A particle in a wavy disc with the harmonics 3 and 4

A hard wall follows (1.25ρ cos t, ρ sin t), with ρ = 1 + 0.05 cos 3t − 0.1 cos 4t. Bound the lowest eigenvalue λ of the continuum −∇² inside.

Bounds, including those on the sums u and v, are rounded outwards (lower ones down, upper ones up). Percentages come from the printed bounds.

The area is 1.2578125π, so Faber–Krahn gives λ ≥ 4.597. In polar coordinates, these two sums solve −∇²ψ = k²ψ exactly, for k = 2.17 and 2.29:

u = J₀(2.17r) − 0.04 J₁(2.17r) cos θ + 0.45 J₂(2.17r) cos 2θ + 0.29 J₃(2.17r) cos 3θ − 1.8 J₄(2.17r) cos 4θ
v = J₀(2.29r) + 0.05 J₁(2.29r) cos θ + 0.41 J₂(2.29r) cos 2θ + 0.26 J₃(2.29r) cos 3θ − 1.4 J₄(2.29r) cos 4θ

Along the part of the wall that symmetry doesn't repeat, with each term rounded to three decimals and left out if that gives zero:

t | r, θ | u on the wall | v on the wall
0° | 1.188, 0.0° | −0.086 − 0.019 + 0.205 + 0.067 − 0.147 = 0.020 | −0.151 + 0.022 + 0.193 + 0.067 − 0.136 = −0.005
15° | 1.217, 12.1° | −0.116 − 0.018 + 0.190 + 0.057 − 0.106 = 0.007 | −0.179 + 0.020 + 0.178 + 0.057 − 0.098 = −0.022
30° | 1.252, 24.8° | −0.150 − 0.016 + 0.137 + 0.020 + 0.028 = 0.019 | −0.212 + 0.018 + 0.128 + 0.020 + 0.026 = −0.020
45° | 1.205, 38.7° | −0.104 − 0.015 + 0.046 − 0.030 + 0.139 = 0.036 | −0.168 + 0.017 + 0.043 − 0.030 + 0.129 = −0.009
60° | 1.068, 54.2° | 0.046 − 0.013 − 0.059 − 0.051 + 0.082 = 0.005 | −0.021 + 0.015 − 0.057 − 0.051 + 0.077 = −0.037
75° | 0.932, 71.5° | 0.211 − 0.007 − 0.128 − 0.032 − 0.017 = 0.027 | 0.148 + 0.009 − 0.125 − 0.032 − 0.016 = −0.016
90° | 0.900, 90.0° | 0.251 − 0.154 − 0.056 = 0.041 | 0.189 − 0.150 − 0.053 = −0.014
105° | 1.004, 108.5° | 0.123 + 0.007 − 0.140 + 0.038 − 0.023 = 0.005 | 0.056 − 0.009 − 0.135 + 0.039 − 0.021 = −0.070
120° | 1.175, 125.8° | −0.073 + 0.011 − 0.064 + 0.062 + 0.114 = 0.050 | −0.138 − 0.013 − 0.061 + 0.063 + 0.105 = −0.044
135° | 1.285, 141.3° | −0.180 + 0.013 + 0.047 + 0.034 + 0.171 = 0.085 | −0.240 − 0.014 + 0.044 + 0.034 + 0.158 = −0.018
150° | 1.252, 155.2° | −0.150 + 0.016 + 0.137 − 0.020 + 0.028 = 0.011 | −0.212 − 0.018 + 0.128 − 0.020 + 0.026 = −0.096
165° | 1.129, 167.9° | −0.024 + 0.020 + 0.180 − 0.048 − 0.083 = 0.045 | −0.090 − 0.023 + 0.171 − 0.049 − 0.077 = −0.068
180° | 1.063, 180.0° | 0.053 + 0.022 + 0.187 − 0.052 − 0.101 = 0.109 | −0.015 − 0.026 + 0.179 − 0.053 − 0.094 = −0.009

A fine grid with a bound on the second derivative proves u ≥ 0.0035 and v ≤ −0.0049 on the whole wall. As v(0) = 1, a nodal domain of v lies inside, so λ ≤ 2.29² = 5.2441. If u were negative somewhere inside, that nodal domain would have the level 2.17², and so by Faber–Krahn an area of at least 1.228π. For r ≤ 0.2, |Jₘ(x)| ≤ (x/2)ᵐ/m! gives u ≥ J₀(0.434) − 0.020 > 0. The remaining area 1.2178125π is too small. So u is positive, and by Barta λ ≥ 2.17² = 4.7089. Linear programs for the coefficients, which must leave a margin for the gaps in the grid, give:

highest order | lower | upper | gap/upper | time
0 | 3.47 | 7.23 | 52% | 0.1 s
1 | 3.57 | 7.15 | 50% | 0.3 s
2 | 3.95 | 5.94 | 34% | 0.3 s
4 | 4.74 | 5.19 | 8.7% | 0.4 s
7 | 4.78 | 5.15 | 7.2% | 0.6 s
11 | 4.90 | 5.02 | 2.4% | 0.7 s
17 | 4.941 | 4.979 | 0.76% | 1.1 s

The best lower bound, 4.941, beats Faber–Krahn by 7.5%.